Classical Heisenberg spins on the triangular bilayer, with J₁, J₁′, J₂ and J₄

The infinite triangular bilayer consists of the integer points (x, y, z) with z = 0 or 1, with metric R² = x² + xy + y² + z². Each site has a classical unit vector S in three dimensions, and H = Σ J Sᵢ·Sⱼ, counting each pair once, with couplings labelled by symmetry class.

class | R² | example | pairs per site
1 | 1 | (0,0,0) to (1,0,0), Δz = 0 | 3
1′ | 1 | (0,0,0) to (0,0,1), Δz = ±1 | 1/2
2 | 2 | (0,0,0) to (1,0,1) | 3
4 | 4 | (0,0,0) to (2,0,0), Δz = 0 | 3

Bound the ground-state energy per site, E₀, for (J₁, J₁′, J₂, J₄) = (8, −2, −5, −2), (−8, −3, −3, 3), (−4, 3, 1, 1) and (10, −10, 3, −1).

Decimal bounds are rounded outwards (lower ones down, upper ones up). Gaps come from the printed bounds.

The Luttinger–Tisza method relaxes |S| = 1 on every site to ⟨|S|²⟩ = 1 on average. The energy is then a quadratic form in Fourier modes, so E₀ ≥ min λ(k), where λ is the lowest eigenvalue of Λ = ½ Σ J e^(ik·r), summed over the separations r from one sublattice to another. Here k·r = ux + vy, and the sublattices are those of (0,0,0) and (0,0,1). The nonzero upper entries are
Λ₁₁ = Λ₂₂ = J₁(cos u + cos(u−v) + cos v) + J₄(cos 2u + cos(2u−2v) + cos 2v)
Λ₁₂ = (1/2)J₁′ + J₂(cos u + cos(u−v) + cos v)

Symmetric points of the zone, with some exact eigenvalues, are:
k₁ = (0°, 0°): (6J₁ − J₁′ − 6J₂ + 6J₄)/2, (6J₁ + J₁′ + 6J₂ + 6J₄)/2
k₂ = (180°, 0°): (J₁′ + 6J₄ − 2J₁ − 2J₂)/2, (2J₂ + 6J₄ − 2J₁ − J₁′)/2
k₃ = (−120°, 120°): (J₁′ − 3J₁ − 3J₂ − 3J₄)/2, (3J₂ − 3J₁ − J₁′ − 3J₄)/2

For (8, −2, −5, −2), in terms of each class's mean C = ⟨Sᵢ·Sⱼ⟩, the energy per site is E = 24C₁ − C₁′ − 15C₂ − 6C₄ ≥ −46. A squared sum of the spins a, b, c, … of a cluster is never negative, and averaging it over the cluster's symmetry images constrains these means. Brackets give the classes of its pairs. Elaborate squares can do better than simple ones, but are listed only where they match the best bound from λ.
On the 6-site cluster a (0,0,0), b (1,0,0), c (2,0,0), d (0,1,0), e (1,1,0), f (0,2,0) [ab, ad, bc, bd, be, ce, de, df, ef in class 1; ae, bf, cd in a further class 3, with R² = 3; ac, af, cf in 4], ⟨|a + 3b + c + 3d + 3e + f|²⟩ = 30 + 90C₁ + 6C₄ + 18C₃, so 5 + 15C₁ + C₄ + 3C₃ ≥ 0. On the 7-site cluster a (0,0,0), b (1,0,0), c (2,0,0), d (−1,1,0), e (1,1,0), f (0,2,0), g (1,2,0) [ab, ad, bc, be, ce, ef, eg, fg in 1; ae, bd, bf, cg, df in 3; ac, af, bg, cf, de in 4; ag, cd, dg in a further class 6, with R² = 7], ⟨|e + 2f + g − a − b − c − d|²⟩ = 10 + 12C₁ − 10C₄ − 10C₃ − 2C₆, so 5 + 6C₁ − 5C₄ − 5C₃ − C₆ ≥ 0. On a (0,0,0), b (1,0,0), c (2,0,0), d (0,1,0), e (2,1,0), f (−1,2,0), g (1,2,0) [ab, ad, bc, bd, ce, df, eg in 1; af, be, cd, cg, dg in 3; ac, bf, bg, de, fg in 4; ae, ag, cf, ef in 6], ⟨|b + c + d + f − a − e − 2g|²⟩ = 10 + 4C₁ − 10C₄ − 10C₃ + 6C₆, so 5 + 2C₁ − 5C₄ − 5C₃ + 3C₆ ≥ 0. Adding these three with weights 20, 9 and 3 cancels C₃ and C₆ and leaves 160 + 360C₁ − 40C₄ ≥ 0, or L₁ = 4 + 9C₁ − C₄ ≥ 0.
On a (2,0,0), b (0,1,0), c (2,1,0), d (0,2,0), e (1,0,1), f (1,2,1) [ac, bd in 1; ae, be, cf, df in 2; ab, cd in 3; ad, bc, ef in 4; af, bf, ce, de in a further class 4′, with R² = 4], ⟨|a + b − c − d − 2e + 2f|²⟩ = 12 − 4C₁ − 16C₂ − 12C₄ + 4C₃ + 16C₄′, so 3 − C₁ − 4C₂ − 3C₄ + C₃ + 4C₄′ ≥ 0. On a (0,0,0), b (1,0,0), c (−1,1,0), d (1,1,0), e (0,0,1), f (1,0,1), g (0,1,1) [ab, ac, bd, ef, eg, fg in 1; ae, bf in 1′; af, ag, be, bg, ce, cg, df, dg in 2; ad, bc in 3; cd in 4; cf, de in 4′], ⟨|e + f + 2g − a − b − c − d|²⟩ = 10 + 16C₁ − 4C₁′ − 24C₂ + 2C₄ + 4C₃ − 4C₄′, so 5 + 8C₁ − 2C₁′ − 12C₂ + C₄ + 2C₃ − 2C₄′ ≥ 0. On a (0,0,0), b (1,0,0), c (2,0,0), d (−1,1,0), e (1,1,0), f (0,2,0), g (1,2,0) [ab, ad, bc, be, ce, ef, eg, fg in 1; ae, bd, bf, cg, df in 3; ac, af, bg, cf, de in 4; ag, cd, dg in 6], ⟨|e + 2f + g − a − b − c − d|²⟩ = 10 + 12C₁ − 10C₄ − 10C₃ − 2C₆, so 5 + 6C₁ − 5C₄ − 5C₃ − C₆ ≥ 0. On a (0,0,0), b (1,0,0), c (2,0,0), d (0,1,0), e (2,1,0), f (−1,2,0), g (1,2,0) [ab, ad, bc, bd, ce, df, eg in 1; af, be, cd, cg, dg in 3; ac, bf, bg, de, fg in 4; ae, ag, cf, ef in 6], ⟨|b + c + d + f − a − e − 2g|²⟩ = 10 + 4C₁ − 10C₄ − 10C₃ + 6C₆, so 5 + 2C₁ − 5C₄ − 5C₃ + 3C₆ ≥ 0. Adding these four with weights 4, 8, 3 and 1 cancels C₃, C₄′ and C₆ and leaves 72 + 80C₁ − 16C₁′ − 112C₂ − 24C₄ ≥ 0, or L₂ = 9 + 10C₁ − 2C₁′ − 14C₂ − 3C₄ ≥ 0. So E + 18 = (31/21)L₁ + (15/14)L₂ + (8/7)(1 + C₁′) + (55/42)(1 − C₄) ≥ 0.
In floating point, λ = 2, −18, −31/2 at the symmetric points. The least found is −18, at k₂.
Collinear spins at azimuth k·r + φ on the site at r (one φ for each sublattice), with k = (180°, 0°), φ = (0°, 180°), all at polar angle 90° (as whenever none is given), have C = (−1/3, −1, 1/3, 1) and E = −18. So E₀ = −18. Relative to the size of the upper bound, the gaps were 156% (bonds) and 0 (squares). The lower bound used only ⟨|S|²⟩ = 1, so it holds for every mode. The uniform mode has eigenvalue 2, so at magnetization M, E ≥ −18 + 20M², and a field h ≥ 40, which adds −hM, saturates the spins.

For (−8, −3, −3, 3), E = −24C₁ − (3/2)C₁′ − 9C₂ + 9C₄ ≥ −87/2.
On (0,0,0), (1,0,0), (2,0,0) [ab, bc in 1; ac in 4], ⟨|2b − a − c|²⟩ = 6 − 8C₁ + 2C₄, so L₃ = 3 − 4C₁ + C₄ ≥ 0.
On (0,0,0), (2,0,0), (1,0,1) [ac, bc in 2; ab in 4], ⟨|2c − a − b|²⟩ = 6 − 8C₂ + 2C₄, so L₄ = 3 − 4C₂ + C₄ ≥ 0.
On the sites of L₃, L₅ = ⟨|a − b + c|²⟩ = 3 − 4C₁ + 2C₄ ≥ 0. So E + 105/4 = (21/4)L₃ + (9/4)L₄ + (3/4)L₅ + (3/2)(1 − C₁′) ≥ 0.
Here λ = −51/2, 31/2, 9/2 at the symmetric points. The least found is −25.5839, at k = (27.3°, 13.7°). A grid of N steps along each reciprocal period misses at most B(2π/N)²/8, where B sums bounds on Λ's second derivatives in those phases. With B = 92, the grids N = 8, 64, 8192 (refined only where needed, in interval arithmetic) have the least λ = −51/2, −25.5834, −25.58386, and so prove E₀ ≥ −32.6, −25.70, −25.5839, in 0.3 s.
Coplanar spins with k = (27.3°, 13.7°), φ = (0°, 0°) have C = (0.94404, 1, 0.94404, 0.78550) and E ≤ −25.5838. So −25.5839 ≤ E₀ ≤ −25.5838. The gaps were 70% (bonds), 2.6% (squares) and 0.00039% (Luttinger–Tisza, all from the grid and rounding).

For (−4, 3, 1, 1), E = −12C₁ + (3/2)C₁′ + 3C₂ + 3C₄ ≥ −39/2. Better, E + 27/2 = 3L₃ + (3/2)(1 + C₁′) + 3(1 + C₂) ≥ 0.
Here λ = −27/2, 13/2, 9/2 at the symmetric points. The least found is −27/2, at k₁.
Collinear spins with k = (0°, 0°), φ = (0°, 180°) have C = (1, −1, −1, 1) and E = −27/2. So E₀ = −27/2. The gaps were 44% (bonds) and 0 (squares).

For (10, −10, 3, −1), E = 30C₁ − 5C₁′ + 9C₂ − 3C₄ ≥ −47.
On (0,0,0), (0,1,0), (1,0,1) [ab in 1; ac, bc in 2], L₆ = ⟨|a + b + c|²⟩ = 3 + 2C₁ + 4C₂ ≥ 0.
On the square a (0,0,0), b (1,0,0), c (0,0,1), d (1,0,1) [ab, cd in 1; ac, bd in 1′; ad, bc in 2], ⟨|a − b − c + d|²⟩ = 4 − 4C₁ − 4C₁′ + 4C₂, so L₇ = 1 − C₁ − C₁′ + C₂ ≥ 0. So E + 23 = 3L₁ + 2L₆ + L₇ + 4(1 − C₁′) ≥ 0.
Here λ = 23, −21, −23 at the symmetric points. The least found is −23, at k₃.
Coplanar spins with k = (120°, −120°), φ = (0°, 0°) have C = (−1/2, 1, −1/2, −1/2) and E = −23. So E₀ = −23. The gaps were 104% (bonds) and 0 (squares).